The scattering parameter of the Gaussian-screened Coulomb potential in the d wave, bounded by its Born series

In the continuum in three dimensions, H = −∇² + g v(r) (ħ = 1, mass ½), with v(r) = e^(−r²)/r. At zero energy and ℓ = 2 the radial function R approaches r² − a/r³. How tightly do N Born terms confine a at g = 500 and g = −12, and what changes with ℓ = 3?

Bounds are rounded outwards (lower ones down, upper ones up), as is the limit on the eigenvalues x, but coefficients in formulas go to the nearest. Percentages, except shares of μ, come from the printed numbers.

In the Born series a = m₀g − m₁g² + m₂g³ − …, each order inserts v and the zero-energy Green function min(r, s)²/(5 max(r, s)³) once more. Piecewise Taylor polynomials enclose these nested integrals in 0.7 s:

m₀ = ∫ r⁶ v dr/5 = 1/5 = 0.2
m₁ ≈ 0.003532519, m₂ ≈ 0.0001182513, m₃ ≈ 4.862757×10⁻⁶, m₄ ≈ 2.179732×10⁻⁷, m₅ ≈ 1.017717×10⁻⁸, m₆ ≈ 4.850613×10⁻¹⁰

These are moments of a positive measure μ on the eigenvalues x of the Birman–Schwinger kernel K = √v (−∇²)⁻¹ √v, and a = ∫ g dμ/(1 + gx). Here Tr K = √π/10 ≈ 0.17725 and Tr K² ≈ 0.0038629, which exceeds each x², so 0 < x < 1/16. For g > −16, Jensen's inequality for dμ shows that 0.200000g/(1 + 0.0176626g) is below a for repulsion and above it for attraction. For x dμ it gives a ≤ 0.200000g − 0.00353252g²/(1 + 0.0334751g). For (1 − 16x)dμ, whose mean is (m₁ − 16m₂)/(m₀ − 16m₁) ≈ 0.0114337, it gives a ≥ 0.175605g/(1 + 0.0114337g) + 0.0243955g/(1 + g/16). With m₀m₂ − m₁² ≈ 0.000011172, m₀m₃ − m₁m₂ ≈ 5.5483×10⁻⁷ and m₁m₃ − m₂² ≈ 3.1944×10⁻⁹, the two-point Gauss rule sharpens the first formula to (0.200000g + 0.00640031g²)/(1 + 0.0496642g + 0.000285941g²). Decimals are shown rounded, while these formulas, the Born sums and the bounds use unrounded ones. The tables use such rules for N moments, fixing nodes at the ends of the range as needed (Radau, Lobatto), and gaps are relative to a as found by direct integration.

At g = 500 the series diverges, its radius being below m₀/m₁ ≈ 56.62:
N | Born sum | lower | upper | gap
1 | 100.0 | 3.1 | 100.0 | 383%
2 | −783.1 | 10.1 | 72.7 | 247%
3 | 14000 | 13.4 | 50.3 | 146%
4 | −289900 | 17.4 | 42.8 | 100%
5 | 6522000 | 18.8 | 34.2 | 61%
6 | −1.525×10⁸ | 21.9 | 32.5 | 42%
7 | 3.637×10⁹ | 22.3 | 28.3 | 24%
Direct integration (uncertified) gives 25.3, so the upper bound has 69% of the slack at N = 4.

At g = −12 the sector has no bound state, since 12 < 16:
N | Born sum | lower | upper | gap
1 | −2.400 | −9.60 | −2.40 | 216%
2 | −2.909 | −4.44 | −3.04 | 42%
3 | −3.113 | −3.62 | −3.250 | 11%
4 | −3.214 | −3.429 | −3.320 | 3.3%
5 | −3.268 | −3.365 | −3.3364 | 0.86%
6 | −3.298 | −3.3458 | −3.33951 | 0.19%
7 | −3.316 | −3.34087 | −3.339917 | 0.029%
Direct integration (uncertified) gives −3.339971, so the four-term sum misses by 3.8% and the Gauss rule by 0.60%.

With ℓ = 3, R approaches r³ − a/r⁴:
m₀ = ∫ r⁸ v dr/7 = 3/7 ≈ 0.4285714
m₁ ≈ 0.002409514, m₂ ≈ 0.00003437299, m₃ ≈ 6.757606×10⁻⁷
Now Tr K = √π/14 ≈ 0.12660 and Tr K² ≈ 0.0014305, so 0 < x < 1/26. For g > −26, 0.410092g/(1 + 0.00414243g) + 0.0184791g/(1 + g/26) ≤ a ≤ 0.428571g − 0.00240951g²/(1 + 0.0142655g). At g = 500 that is 67 ≤ a ≤ 141, around the integrated 102, a gap of 73% instead of 146%. The Gauss rule (0.428571g + 0.00751977g²)/(1 + 0.0231683g + 0.0000500533g²) gives a ≥ 83. Numerically, the largest x is 1/36.83 instead of 1/20.49, and its share of μ 5.0% instead of 17%.